A wire network of nine cells at flux 2/5 per square

· · 1 · · · ·
· · 2 2 · · ·
· 3 3 4 · 5 ·
6 7 3 8 9 9 9

Equal digits mark the unit squares of one cell, and thin wires follow the cells' outlines. With f = 2/5 flux quanta per square, bound the lowest eigenvalue λ of (−i d/ds − a)², where a is the vector potential along a wire and junctions are Kirchhoff. In a superconductor, λ sets the Little–Parks shift of Tc.

Bounds are rounded outwards (lower ones down, upper ones up). Percentages come from the printed bounds.

From the picture's lower left corner, the junctions are at A(2, 3), B(3, 3), C(2, 2), D(3, 2), E(4, 2), F(1, 1), G(3, 1), H(4, 1), I(5, 1), J(6, 1), K(1, 0), L(2, 0), M(3, 0), N(4, 0). A ring of length P whose flux is δ from an integer costs at least (2πδ/P)². Share out each wire's kinetic energy among rings:

cells enclosed | wires | P | flux | level | share | share×level ≥
1 | AB AB′ | 4 | 2/5 | π²/25 | 1/6 | 0.0657
2 | AB AC BE CD DE | 6 | 4/5 | π²/225 | 1/6 | 0.0073
4 | DE DG EH GH | 4 | 2/5 | π²/25 | 1/6 | 0.0657
5 | IJ IJ′ | 4 | 2/5 | π²/25 | 1/6 | 0.0657
6 | FK FK′ | 4 | 2/5 | π²/25 | 1/6 | 0.0657
7 | FK FL KL | 4 | 2/5 | π²/25 | 1/6 | 0.0657
8 | GH GM HN MN | 4 | 2/5 | π²/25 | 1/6 | 0.0657
3, 7 | CD CF DG FK GM KL LM | 8 | 8/5 | π²/100 | 1/3 | 0.0328
5, 9 | HI HN IJ′ JN | 10 | 8/5 | 4π²/625 | 5/6 | 0.0526
1, 2, 4 | AB′ AC BE CD DG EH GH | 10 | 8/5 | 4π²/625 | 1/3 | 0.0210
2, 3, 4 | AB AC BE CF EH FL GH GM LM | 12 | 12/5 | π²/225 | 1/3 | 0.0146
2, 3, 7 | AB AC BE CF DE DG FK GM KL LM | 12 | 12/5 | π²/225 | 1/6 | 0.0073

No wire's shares may exceed 1 in all, and each wire collects share×level from every ring through it. The phase θ is for later.

wire | cells beside it | ℓ | θ = 2πf∫x dy | share used | cost per probability
AB | 1, 2 | 1 | 0 | 5/6 | 0.0657 + 0.0073 + 0.0146 + 0.0073 = 0.0949
AB′ | 1 | 3 | −4π/5 | 1/2 | 0.0657 + 0.0210 = 0.0867
AC | 2 | 1 | −8π/5 | 1 | 0.0073 + 0.0210 + 0.0146 + 0.0073 = 0.0502
BE | 2 | 2 | −16π/5 | 1 | 0.0073 + 0.0210 + 0.0146 + 0.0073 = 0.0502
CD | 2, 3 | 1 | 0 | 5/6 | 0.0073 + 0.0328 + 0.0210 = 0.0611
CF | 3 | 2 | −4π/5 | 5/6 | 0.0328 + 0.0146 + 0.0073 = 0.0547
DE | 2, 4 | 1 | 0 | 1/2 | 0.0073 + 0.0657 + 0.0073 = 0.0803
DG | 3, 4 | 1 | −12π/5 | 1 | 0.0657 + 0.0328 + 0.0210 + 0.0073 = 0.1268
EH | 4 | 1 | −16π/5 | 5/6 | 0.0657 + 0.0210 + 0.0146 = 0.1013
FK | 6, 7 | 1 | −4π/5 | 5/6 | 0.0657 + 0.0657 + 0.0328 + 0.0073 = 0.1715
FK′ | 6 | 3 | 0 | 1/6 | 0.0657
FL | 3, 7 | 2 | −8π/5 | 1/2 | 0.0657 + 0.0146 = 0.0803
GH | 4, 8 | 1 | 0 | 1 | 0.0657 + 0.0657 + 0.0210 + 0.0146 = 0.1670
GM | 3, 8 | 1 | −12π/5 | 1 | 0.0657 + 0.0328 + 0.0146 + 0.0073 = 0.1204
HI | 9 | 1 | 0 | 5/6 | 0.0526
HN | 8, 9 | 1 | −16π/5 | 1 | 0.0657 + 0.0526 = 0.1183
IJ | 5, 9 | 1 | 0 | 1/6 | 0.0657
IJ′ | 5 | 3 | −4π/5 | 1 | 0.0657 + 0.0526 = 0.1183
JN | 9 | 5 | −28π/5 | 5/6 | 0.0526
KL | 7 | 1 | 0 | 2/3 | 0.0657 + 0.0328 + 0.0073 = 0.1058
LM | 3 | 1 | 0 | 5/6 | 0.0328 + 0.0146 + 0.0073 = 0.0547
MN | 8 | 1 | 0 | 1/6 | 0.0657

The cheapest wire bounds the whole, so λ ≥ 0.0502, set by AC and BE. From above, London's trial state has constant modulus. If its phase winds (0, 1, 1, 0, 0, 0, 1, 1, 1) times around the cells, its loop currents 2πj obey Kirchhoff's equations, with lengths as resistances and winding − flux as the source:

4j₁ − j₂ = −2/5
−j₁ + 6j₂ − j₃ − j₄ = 1 − 4/5
−j₂ + 8j₃ − j₄ − 2j₇ − j₈ = 1 − 6/5
−j₂ − j₃ + 4j₄ − j₈ = −2/5
4j₅ − j₉ = −2/5
4j₆ − j₇ = −2/5
−2j₃ − j₆ + 4j₇ = 1 − 2/5
−j₃ − j₄ + 4j₈ − j₉ = 1 − 2/5
−j₅ − j₈ + 8j₉ = 1 − 6/5

Thus j ≈ (−0.09717, 0.01131, 0.02256, −0.05754, −0.10529, −0.06366, 0.14536, 0.13596, −0.02117), and Σj×(right side) ≈ 0.3002. Times 4π², over the total length 35, this gives λ ≤ 0.3387. The windings (0, 1, 1, 0, 0, 1, 0, 1, 1) give the next-lowest value, 0.3488.

Solving on each wire gives an exact count. The levels below k² number Σ⌊kℓ/π⌋ plus the negative pivots of the Hermitian matrix with diagonal Σ cot kℓ and off-diagonals −Σexp(iθ)/sin kℓ.

Here every kℓ is below π, so only the pivots count.

k | pivots, A to N | count
0.4322 | 4.62, 2.70, 3.68, 4.96, 3.17, 3.44, 4.76, 6.17, 3.69, 1.03, 3.79, 3.85, 3.66, 0.00020 | 0
0.4323 | 4.62, 2.70, 3.68, 4.95, 3.17, 3.44, 4.75, 6.17, 3.69, 1.03, 3.78, 3.85, 3.66, −0.0046 | 1

The count gives 0.186796 ≤ λ ≤ 0.186884. The rings reach 27% of that upper bound, and London's exceeds it by 81%.

The three methods at this and other fields:

flux f | rings' bound, best shares | λ | London's bound | windings
1/16 | 0.0203 | 0.0396 to 0.0397 | 0.0408 | (0, 0, 0, 0, 0, 0, 0, 0, 0)
1/8 | 0.0553 | 0.0992 to 0.0993 | 0.110 | (0, 0, 1, 0, 0, 0, 0, 0, 0)
3/16 | 0.0629 | 0.120 to 0.121 | 0.138 | (0, 0, 1, 0, 0, 0, 0, 0, 1)
1/4 | 0.0460 | 0.120 to 0.121 | 0.157 | (0, 1, 1, 0, 0, 0, 0, 0, 1)
3/8 | 0.0712 | 0.176 to 0.177 | 0.327 | (0, 1, 1, 0, 0, 0, 0, 1, 1)
2/5 | 0.0535 | 0.186796 to 0.186884 | 0.339 | (0, 1, 1, 0, 0, 0, 1, 1, 1)
1/2 | 0.110 | 0.204 to 0.205 | 0.395 | (0, 1, 1, 1, 0, 0, 1, 0, 2)